A one-dimensional cluster ABCD with contact forces

The real line holds one particle A of mass 3, one particle B of mass 1, one particle C of mass 9 and one particle D of mass 1. H = Σpᵢ²/2mᵢ + Σgᵢⱼδ(xᵢ − xⱼ) over six pairs (ħ = 1), where g(AB) = −1, g(AC) = −4, g(AD) = −1, g(BC) = 1, g(BD) = 1 and g(CD) = −2. Is ABCD stable, and where is the bottom E of its spectrum?

Decimal bounds are rounded outwards (lower ones down, upper ones up). Percentages come from the printed bounds.

A pair of reduced mass μ has the cusp exp(−κ|x|), with κ = −μg: κ(AB) = 1 × 3/4 = 3/4, κ(AC) = 4 × 9/4 = 9, κ(AD) = 1 × 3/4 = 3/4, κ(BC) = −1 × 9/10 = −9/10, κ(BD) = −1 × 1/2 = −1/2 and κ(CD) = 2 × 9/10 = 9/5. So AB is bound at −½ × 3/4 × 1 = −3/8, AC is bound at −½ × 9 × 4 = −18, AD is bound at −½ × 3/4 × 1 = −3/8 and CD is bound at −½ × 9/5 × 2 = −9/5.

Hall–Post: the internal kinetic energy is the sum of the pairs' relative ones with weights (mᵢ + mⱼ)/14, and each weight divides that pair's energy. Dropping the BC and BD repulsion leaves E ≥ −(3/8)/(2/7) − 18/(6/7) − (3/8)/(2/7) − (9/5)/(5/7) = −5229/200 = −26.1450.

Barta: E is at least the least Hψ/ψ of any positive ψ. The product ψ of the six cusps cancels every δ, and decays in each gap at the rate a = Σκ of the pairs spanning it. With vᵢ = −∂ᵢ ln ψ/mᵢ, the twelve orderings up to reflection have
ordering | a | v | Hψ/ψ = −Σ½mv²
ABCD | 21/2, 167/20, 41/20 | −7/2, 43/20, 7/10, 41/20 | −9997/400
ABDC | 21/2, 167/20, 99/10 | −7/2, 43/20, −31/20, 11/10 | −10933/400
ACBD | 21/2, 12/5, 41/20 | −7/2, 9/10, 7/20, 41/20 | −9673/400
ACDB | 21/2, 12/5, −13/20 | −7/2, 9/10, 61/20, −13/20 | −10753/400
ADBC | 21/2, 221/20, 99/10 | −7/2, −11/20, 23/20, 11/10 | −9853/400
ADCB | 21/2, 221/20, −13/20 | −7/2, −11/20, 13/10, −13/20 | −10537/400
BACD | −13/20, 167/20, 41/20 | 13/20, −3, 7/10, 41/20 | −7207/400
BADC | −13/20, 167/20, 99/10 | 13/20, −3, −31/20, 11/10 | −8143/400
BCAD | −13/20, 221/20, 41/20 | 13/20, −13/10, 3, 41/20 | −9367/400
BDAC | −13/20, 12/5, 99/10 | 13/20, −61/20, −5/2, 11/10 | −7873/400
CABD | 99/10, 12/5, 41/20 | −11/10, 5/2, 7/20, 41/20 | −6793/400
CBAD | 99/10, 221/20, 41/20 | −11/10, −23/20, 3, 41/20 | −8683/400
The least value, in ABDC, proves E ≥ −10933/400 = −27.3325. The rate between B and ACD is −13/20, so ψ is not normalizable and is no trial state.

The v need not be a gradient. Squaring ∂ᵢ + mᵢvᵢ proves E ≥ −max Σ½mv² whenever the separation speeds of two neighbours, before and after their exchange, add up to at least −2g: 2 for AB, 8 for AC, 2 for AD, −2 for BC, −2 for BD and 4 for CD. The optimum rounds to this, with v reversed and negated in mirror images.
ordering | v | Σ½mv²
ABCD | −2.9, 2.44, 0.38, 2.77 | 20.07805
ABDC | −2.71, 2.74, −1.23, 0.74 | 17.9906
ACBD | −3.28, 0.77, 1, 1.84 | 20.99845
ACDB | −3.22, 0.79, 2.59, 0.01 | 21.71515
ADBC | −2.63, −1.2, 1.21, 0.87 | 15.23345
ADCB | −3.16, −1.03, 1.17, 0 | 21.6689
BACD | 0, −3.22, 0.79, 2.59 | 21.7151
BADC | 0, −3.16, −1.03, 1.17 | 21.6689
BCAD | 0, −1.22, 2.77, 2.64 | 21.69195
BDAC | 0, −2.64, −2.77, 1.22 | 21.69195
CABD | −1.25, 2.75, 1.08, 1.97 | 20.89865
CBAD | −0.97, −1.55, 2.29, 3.36 | 18.94625
In ACDB, for instance, AC has 4.01 + 3.99 = 8 with CADB, CD has 1.8 + 2.2 = 4 with ADCB and DB has −2.58 + 0.84 = −1.74 with ACBD. Hence E ≥ −21.71515.

For an upper bound, let the rate in a gap depend freely on the two groups that it separates: a = 9.7 for A–BCD, 0.01 for B–ACD, 10.8 for C–ABD, 2.6 for D–ABC, 9.7 for AB–CD, 2.6 for AC–BD and 10.8 for AD–BC.
ordering | probability, rounded to sum to 1 | v | Σ½mv² | contacts Σga
ABCD | 0.0002 | −97/30, 0, 71/90, 2.6 | 21.86 | −9.7 + 9.7 − 5.2 = −5.2
ABDC | 0.0001 | −97/30, 0, −1.1, 1.2 | 22.77 | −9.7 + 9.7 − 21.6 = −21.6
ACBD | 0.0009 | −97/30, 71/90, 0, 2.6 | 21.86 | −38.8 + 2.6 + 2.6 = −33.6
ACDB | 0.2332 | −97/30, 71/90, 2.59, 0.01 | 21.84 | −38.8 − 5.2 + 0.01 = −43.99
ADBC | 0.0001 | −97/30, −1.1, 0, 1.2 | 22.77 | −9.7 + 10.8 + 10.8 = 11.9
ADCB | 0.0562 | −97/30, −1.1, 1079/900, 0.01 | 22.75 | −9.7 − 21.6 + 0.01 = −31.29
BACD | 0.2332 | −0.01, −3.23, 71/90, 2.6 | 21.83 | −0.01 − 38.8 − 5.2 = −44.01
BADC | 0.0562 | −0.01, −3.23, −1.1, 1.2 | 22.73 | −0.01 − 9.7 − 21.6 = −31.31
BCAD | 0.2095 | −0.01, −1079/900, 41/15, 2.6 | 21.05 | 0.01 − 43.2 − 2.6 = −45.79
BDAC | 0.2095 | −0.01, −2.59, −41/15, 1.2 | 21.04 | 0.01 − 2.6 − 43.2 = −45.79
CABD | 0.0008 | −1.2, 41/15, 0, 2.6 | 21.07 | −43.2 − 2.6 + 2.6 = −43.2
CBAD | 0.0001 | −1.2, 0, 41/15, 2.6 | 21.07 | 10.8 − 10.8 − 2.6 = −2.6
The unrounded entries give E ≤ −21.6863, and sums of 3, 8 and 24 such functions give −21.6871, −21.6910 and −21.6940 (0.70 s).

Against E ≤ −21.6940, relative gaps are 21% for Hall–Post, 26% for Barta and 0.029% for the unrounded v, whose bound is −21.7002 (20 ms). Dropping the BC repulsion lowers that to −21.742. Dropping the BD repulsion lowers that to −21.706.

The same bound on the fragments gives thresholds of at least −21.7002 for B + ACD, at least −18.0057 for D + ABC, −18 for AC + BD, −87/40 for AB + CD, at least −1.8001 for A + BCD, at least −0.5770 for C + ABD and −3/8 for AD + BC. The upper bound is not below the value for B + ACD, so stability is left open.